Local-energy lower bounds in the M = 0⁺ sector of charges −3, −1, +6 with masses 6, 1, 3 in a plane

Particles 1, 2 and 3 have charges −3, −1, +6 and masses 6, 1, 3, and move in a continuous plane, with 1/r potentials. With ħ = 1,
H = p₁²/12 + p₂²/2 + p₃²/6 − 18/r₁ − 6/r₂ + 3/r₁₂,
where r₁ and r₂ are measured from particle 3 and p₃ = −p₁ − p₂.
The M = 0⁺ sector has angular momentum 0 and even parity under reflection. Its continuum starts at E∞ = −1296, the 1s energy of the pair (1, 3), whose reduced mass is 2. Bound the bottom E₁ of its spectrum from below without knowing any higher level, with gaps relative to the binding energy B = E∞ − E₁.

Bounds and the final range are rounded outwards (lower ends down, upper ends up). Gaps come from the printed numbers.

Barta's inequality. Take φ = exp(−S), which needn't be normalizable. Writing ψ = φf gives ⟨H⟩ = ∫ |φ|² Σᵢ|∇ᵢf|²/(2mᵢ) + ⟨Hφ/φ⟩, so E₁ is at least the infimum of the local energy Hφ/φ = V + Σᵢ(ΔᵢS − |∇ᵢS|²)/(2mᵢ). The poles of the potential V cancel if S's slope in each distance is exactly that pair's reduced mass times its attraction, divided by ½ (in a plane), here 2 × 18/0.5, 0.75 × 6/0.5 and −(6/7) × 3/0.5. That gives S₀ = 72r₁ + 9r₂ − (36/7)r₁₂ and, with θᵢ the angle at particle i,
Hφ/φ = −9558/7 + (432/7) cos θ₁ + (324/7) cos θ₂ − 216 cos θ₃.
This is least on a straight line, since a stationary triangle would need all three cosines' coefficients to share a strict sign. With particle 1, 2 or 3 in the middle it is −11178/7, −1566 or −7290/7, so E₁ ≥ −11178/7. Dropping the repulsion and p₃² gives −3960, which is worse. From above, 111 Hylleraas terms give E₁ ≤ −1312.34, which sets the scale B ≈ 16.34.

Cubic corrections. Take S = S₀ + P/(ℓ² + r₁² + r₂²) with ℓ = 0.04, where the cubic P leaves those slopes unchanged wherever two particles meet. Hφ/φ is concave in P, so the best P solves a convex problem. Its terms were dropped one at a time, always the one least missed on a sample of triangles. The table admits them in the reverse order, and gives the best bound so far:
term added | E₁ ≥ | gap/B
r₁₂² | −11178/7 | 17
r₂(r₁² − r₁₂²) | −1567 | 16
r₁³ | −1438 | 7.7
[r₁r₂(r₁ + r₂ − r₁₂) + r₁₂(r₁² + r₂²)/2] | −1407.6 | 5.8
r₂³ | −1394 | 5.0
r₁(r₂² − r₁₂²) | −1391.7 | 4.9
r₁₂³ | −1370.6 | 3.6
r₁² | −1365.1 | 3.2
r₂² | −1363.5 | 3.1
r₁₂(r₁² − r₂²) | −1362.2 | 3.1
With all the terms, ℓ = 0.008 gives −1416, ℓ = 0.02 gives −1374.4 and ℓ = 0.1 gives −1394.4.

Certificates. Clearing denominators turns Hφ/φ − E into a polynomial of degree 11, and its Bernstein coefficients are checked to be nonnegative on boxes of size and shape that cover all triangles, however large. With P's coefficients rounded, which can cost a little,
P = 0.28r₁₂² − 3.9r₁³ − 3.5r₂(r₁² − r₁₂²) proves E₁ ≥ −1439;
P = 0.2r₁₂² − 14r₁³ − 4.2r₂(r₁² − r₁₂²) + 2.6[r₁r₂(r₁ + r₂ − r₁₂) + r₁₂(r₁² + r₂²)/2] proves E₁ ≥ −1411.2;
P = 0.0778r₁² + 0.161r₁₂² − 13.7r₁³ − 3.96r₂³ − 2.47r₁₂³ − 4.18r₁(r₂² − r₁₂²) − 6.42r₂(r₁² − r₁₂²) + 7.76[r₁r₂(r₁ + r₂ − r₁₂) + r₁₂(r₁² + r₂²)/2] proves E₁ ≥ −1365.6. On a few triangles, the local energy of S₀ compares as follows with that for the last P, whose three parts use the unrounded slopes:
r₁, r₂, r₁₂ | Hφ/φ for S₀ | S's three slopes | V | terms linear in S | quadratic term | Hφ/φ
0.01, 0.02, 0.02 | −1364 | 71.3, 8.54, −0.0610 | −1950.0 | 2064.1 | −1370.5 | −1256.4
0.01, 0.02, 0.03 | −1041 | 71.4, 9.33, 1.33 | −2000.0 | 2092.5 | −1139.6 | −1047.1
0.01, 0.05, 0.04 | −1597 | 71.9, 5.25, 3.49 | −1845.0 | 1914.3 | −1419.5 | −1350.2
0.02, 0.01, 0.01 | −1566 | 67.0, 9.48, −2.37 | −1200.0 | 1375.2 | −1392.7 | −1217.5
0.03, 0.04, 0.05 | −1291 | 65.3, 8.11, 3.68 | −690 | 594 | −1165 | −1261
0.04, 0.05, 0.01 | −1597 | 65.8, 9.13, −2.93 | −270 | 397 | −1347 | −1220
0.05, 0.02, 0.04 | −1463 | 58.5, 11.7, 1.86 | −585 | 774 | −1108 | −919
0.06, 0.08, 0.1 | −1291 | 61.8, 7.95, 4.56 | −345 | 253 | −1067 | −1159

What holds the cubic bound down at ℓ = 0.04. The dual optimum (uncertified) is a distribution over the triangles where Hφ/φ is least. Each row merges nearby triangles and shows the heaviest:
weight | r₁, r₂, r₁₂
47% | 0.0162, 0.0606, 0.0701
21% | 0.0059, 0.0428, 0.0369 (flat)
14% | infinitely large, as 1.00 : 0.76 : 0.24 (flat)
7% | infinitely large, as ≈ 0 : 1.00 : 1.00 (flat)
6% | 0.0139, ≈ 0, 0.0139 (flat)
5% | 0.0109, 0.0109, ≈ 0 (flat)
< 1% | all others

Higher degrees. Take S = S₀ + P/(ℓ² + r₁² + r₂²)ⁿ, with P of degree 2n + 1 and ℓ from a coarse scan:
n | coefficients | ℓ | E₁ ≥ | gap/B | seconds
1 | 10 | 0.04 | −1362.2 | 3.1 | 1
2 | 40 | 0.02 | −1316.49 | 0.25 | 6
3 | 98 | 0.01 | −1313.81 | 0.090 | 50
So −1313.81 ≤ E₁ ≤ −1312.34. The binding energy lies between 16.34 and 17.81.